A wire network of six cells at flux 1/3 per square

· · · 1 1
2 3 4 4 4
2 3 5 · ·
6 · · · ·

Equal digits mark the unit squares of one cell, and thin wires follow the cells' outlines. With f = 1/3 flux quanta per square, bound the lowest eigenvalue λ of (−i d/ds − a)², where a is the vector potential along a wire and junctions are Kirchhoff. In a superconductor, λ sets the Little–Parks shift of Tc.

Bounds are rounded outwards (lower ones down, upper ones up). Percentages come from the printed bounds.

From the picture's lower left corner, the junctions are at A(1, 3), B(2, 3), C(3, 3), D(5, 3), E(2, 2), F(3, 2), G(0, 1), H(1, 1), I(2, 1). A ring of length P whose flux is δ from an integer costs at least (2πδ/P)². Share out each wire's kinetic energy among rings:

cells enclosed | wires | P | flux | level | share | share×level ≥
1 | CD CD′ | 6 | 2/3 | π²/81 | 1/4 | 0.0304
2 | AG AH GH | 6 | 2/3 | π²/81 | 1/2 | 0.0609
3 | AB AH BE EI HI | 6 | 2/3 | π²/81 | 1/4 | 0.0304
5 | EF EI FI | 4 | 1/3 | π²/36 | 1/4 | 0.0685
6 | GH GH′ | 4 | 1/3 | π²/36 | 1/4 | 0.0685
1, 4 | BC BE CD′ DF EF | 10 | 5/3 | π²/225 | 1/2 | 0.0219
3, 4 | AB AH BC CD DF EF EI HI | 12 | 5/3 | π²/324 | 1/4 | 0.0076
4, 5 | BC BE CD DF EI FI | 10 | 4/3 | π²/225 | 1/4 | 0.0109

No wire's shares may exceed 1 in all, and each wire collects share×level from every ring through it. The phase θ is for later.

wire | cells beside it | ℓ | θ = 2πf∫x dy | share used | cost per probability
AB | 3 | 1 | 0 | 1/2 | 0.0304 + 0.0076 = 0.0380
AG | 2 | 3 | 0 | 1/2 | 0.0609
AH | 2, 3 | 2 | −4π/3 | 1 | 0.0609 + 0.0304 + 0.0076 = 0.0989
BC | 4 | 1 | 0 | 1 | 0.0219 + 0.0076 + 0.0109 = 0.0404
BE | 3, 4 | 1 | −4π/3 | 1 | 0.0304 + 0.0219 + 0.0109 = 0.0632
CD | 1, 4 | 2 | 0 | 3/4 | 0.0304 + 0.0076 + 0.0109 = 0.0489
CD′ | 1 | 4 | −4π/3 | 3/4 | 0.0304 + 0.0219 = 0.0523
DF | 4 | 3 | −10π/3 | 1 | 0.0219 + 0.0076 + 0.0109 = 0.0404
EF | 4, 5 | 1 | 0 | 1 | 0.0685 + 0.0219 + 0.0076 = 0.0980
EI | 3, 5 | 1 | −4π/3 | 1 | 0.0304 + 0.0685 + 0.0076 + 0.0109 = 0.1174
FI | 5 | 2 | −2π | 1/2 | 0.0685 + 0.0109 = 0.0794
GH | 2, 6 | 1 | 0 | 3/4 | 0.0609 + 0.0685 = 0.1294
GH′ | 6 | 3 | 2π/3 | 1/4 | 0.0685
HI | 3 | 1 | 0 | 1/2 | 0.0304 + 0.0076 = 0.0380

The cheapest wire bounds the whole, so λ ≥ 0.0380, set by AB and HI. From above, London's trial state has constant modulus. If its phase winds (1, 1, 1, 1, 0, 0) times around the cells, its loop currents 2πj obey Kirchhoff's equations, with lengths as resistances and winding − flux as the source:

6j₁ − 2j₄ = 1 − 2/3
6j₂ − 2j₃ − j₆ = 1 − 2/3
−2j₂ + 6j₃ − j₄ − j₅ = 1 − 2/3
−2j₁ − j₃ + 8j₄ − j₅ = 1 − 1
−j₃ − j₄ + 4j₅ = −1/3
−j₂ + 4j₆ = −1/3

Thus j ≈ (0.0610, 0.0681, 0.0707, 0.0164, −0.0616, −0.0663), and Σj×(right side) ≈ 0.1092. Times 4π², over the total length 26, this gives λ ≤ 0.1659. The windings (0, 1, 1, 1, 0, 0) give the next-lowest value, 0.2586.

Solving on each wire gives an exact count. The levels below k² number Σ⌊kℓ/π⌋ plus the negative pivots of the Hermitian matrix with diagonal Σ cot kℓ and off-diagonals −Σexp(iθ)/sin kℓ.

Here every kℓ is below π, so only the pivots count.

k | pivots, A to I | count
0.3582 | 4.36, 6.15, 2.64, 1.15, 5.63, 1.19, 2.99, 3.45, 0.017 | 0
0.3583 | 4.36, 6.15, 2.63, 1.14, 5.63, 1.19, 2.99, 3.44, −0.0027 | 1

The count gives 0.128307 ≤ λ ≤ 0.128379. The rings reach 30% of that upper bound, and London's exceeds it by 29%.

The three methods at this and other fields:

flux f | rings' bound, best shares | λ | London's bound | windings
1/20 | 0.0146 | 0.0266 to 0.0267 | 0.0269 | (0, 0, 0, 0, 0, 0)
1/10 | 0.0509 | 0.0983 to 0.0984 | 0.108 | (0, 0, 0, 0, 0, 0)
1/5 | 0.0654 | 0.140 to 0.141 | 0.177 | (0, 1, 0, 1, 0, 0)
3/10 | 0.0767 | 0.160 to 0.161 | 0.211 | (1, 1, 1, 1, 0, 0)
1/3 | 0.0403 | 0.128307 to 0.128379 | 0.166 | (1, 1, 1, 1, 0, 0)
2/5 | 0.0434 | 0.0911 to 0.0912 | 0.149 | (1, 1, 1, 1, 0, 0)
1/2 | 0.0492 | 0.0817 to 0.0818 | 0.225 | (1, 1, 1, 2, 0, 1)